Kambe's coupling scheme for a Heisenberg magnet on a graph of six sites and nine bonds

Site i has spin sᵢ and spin vector Sᵢ (ħ = 1). Find the lowest eigenvalue E₀, and the fields h at which the magnetization jumps when −hΣᵢ Sᵢᶻ is added, for
  (a) H = S₁·S₅ + S₁·S₆ + S₂·S₅ + S₂·S₆ + S₃·S₅ + S₃·S₆ + S₄·S₅ + S₄·S₆ + 2S₅·S₆, with spin 3/2 on sites 1, 2, 3 and 4; 1/2 on sites 5 and 6
  (b) H = 3S₁·S₅ + 3S₁·S₆ + 3S₂·S₅ + 3S₂·S₆ + 3S₃·S₅ + 3S₃·S₆ + 3S₄·S₅ + 3S₄·S₆ + 4S₅·S₆, with all spins 1/2
  (c) H = S₁·S₅ + S₁·S₆ + S₂·S₅ + S₂·S₆ + S₃·S₅ + S₃·S₆ + S₄·S₅ + S₄·S₆ + S₅·S₆, with all spins 1/2
  (d) H = 3S₁·S₅ + 3S₁·S₆ + 3S₂·S₅ + 3S₂·S₆ + 3S₃·S₅ + 3S₃·S₆ + 3S₄·S₅ + 3S₄·S₆ + 5S₅·S₆, with spin 1 on sites 1, 2, 3 and 4; 2 on sites 5 and 6

(a) Let A = S₁ + S₂, B = A + S₃, C = B + S₄, D = S₅ + S₆, S = C + D. Then
  H = 2S₅·S₆ + C·D = −(1/2)C² + (1/2)D² + (1/2)S² − 3/2.
These squares commute, a group of spin p has the square p(p + 1), and only the triangle rule ties their spins. For each spin of each group, keep the least sum of the terms within it, with the spins of its two parts that reach it:
  For A, spin 0 gives 0; 1 gives 0; 2 gives 0; 3 gives 0
  For B, spin 1/2 from (1, 3/2) gives 0; 3/2 from (0, 3/2) gives 0; 5/2 from (1, 3/2) gives 0; 7/2 from (2, 3/2) gives 0; 9/2 from (3, 3/2) gives 0
  For C, spin 0 from (3/2, 3/2) gives 0; 1 from (1/2, 3/2) gives −1; 2 from (1/2, 3/2) gives −3; 3 from (3/2, 3/2) gives −6; 4 from (5/2, 3/2) gives −10; 5 from (7/2, 3/2) gives −15; 6 from (9/2, 3/2) gives −21
  For D, spin 0 gives 0; 1 gives 1
  For S, spin 0 from (0, 0) gives 0; 1 from (2, 1) gives −3 + 1 + 1 = −1; 2 from (3, 1) gives −6 + 1 + 3 = −2; 3 from (4, 1) gives −10 + 1 + 6 = −3; 4 from (5, 1) gives −15 + 1 + 10 = −4; 5 from (6, 1) gives −21 + 1 + 15 = −5; 6 from (6, 0) gives −21 + 21 = 0; 7 from (6, 1) gives −21 + 1 + 28 = 8

So E₀ = −5 − 3/2 = −13/2, at total spin 5. Minimizing each square separately would give −45/2, 246% too low. The slopes of the lower convex hull of the last line are the fields: the magnetization jumps to 6 at h = 5 and to 7 at h = 8.

(b) With the same groups,
  H = 4S₅·S₆ + 3C·D = −(3/2)C² + (1/2)D² + (3/2)S² − 3.
The least partial sums are
  For A, spin 0 gives 0; 1 gives 0
  For B, spin 1/2 from (0, 1/2) gives 0; 3/2 from (1, 1/2) gives 0
  For C, spin 0 from (1/2, 1/2) gives 0; 1 from (1/2, 1/2) gives −3; 2 from (3/2, 1/2) gives −9
  For D, spin 0 gives 0; 1 gives 1
  For S, spin 0 from (1, 1) gives −3 + 1 = −2; 1 from (2, 1) gives −9 + 1 + 3 = −5; 2 from (2, 0) gives −9 + 9 = 0; 3 from (2, 1) gives −9 + 1 + 18 = 10

So E₀ = −5 − 3 = −8, at total spin 1. Minimizing each square separately would give −12, 50% too low. The magnetization jumps to 2 at h = 5 and to 3 at h = 10.

(c) With the same groups,
  H = S₅·S₆ + C·D = −(1/2)C² + (1/2)S² − 3/4.
The least partial sums are
  For A, spin 0 gives 0; 1 gives 0
  For B, spin 1/2 from (0, 1/2) gives 0; 3/2 from (1, 1/2) gives 0
  For C, spin 0 from (1/2, 1/2) gives 0; 1 from (1/2, 1/2) gives −1; 2 from (3/2, 1/2) gives −3
  For D, spin 0 gives 0; 1 gives 0
  For S, spin 0 from (1, 1) gives −1; 1 from (2, 1) gives −3 + 1 = −2; 2 from (2, 0) gives −3 + 3 = 0; 3 from (2, 1) gives −3 + 6 = 3

So E₀ = −2 − 3/4 = −11/4, at total spin 1. Minimizing each square separately would give −15/4, 36% too low. The magnetization jumps to 2 at h = 2 and to 3 at h = 3.

(d) With the same groups,
  H = 5S₅·S₆ + 3C·D = −(3/2)C² + D² + (3/2)S² − 30.
The least partial sums are
  For A, spin 0 gives 0; 1 gives 0; 2 gives 0
  For B, spin 0 from (1, 1) gives 0; 1 from (0, 1) gives 0; 2 from (1, 1) gives 0; 3 from (2, 1) gives 0
  For C, spin 0 from (1, 1) gives 0; 1 from (0, 1) gives −3; 2 from (1, 1) gives −9; 3 from (2, 1) gives −18; 4 from (3, 1) gives −30
  For D, spin 0 gives 0; 1 gives 2; 2 gives 6; 3 gives 12; 4 gives 20
  For S, spin 0 from (4, 4) gives −30 + 20 = −10; 1 from (4, 3) gives −30 + 12 + 3 = −15; 2 from (4, 2) gives −30 + 6 + 9 = −15; 3 from (4, 1) gives −30 + 2 + 18 = −10; 4 from (4, 0) gives −30 + 30 = 0; 5 from (4, 1) gives −30 + 2 + 45 = 17; 6 from (4, 2) gives −30 + 6 + 63 = 39; 7 from (4, 3) gives −30 + 12 + 84 = 66; 8 from (4, 4) gives −30 + 20 + 108 = 98

So E₀ = −15 − 30 = −45, at total spin 1 or 2. Minimizing each square separately would give −60, 33% too low. The magnetization jumps to 3 at h = 5, to 4 at h = 10, to 5 at h = 17, to 6 at h = 22, to 7 at h = 27 and to 8 at h = 32.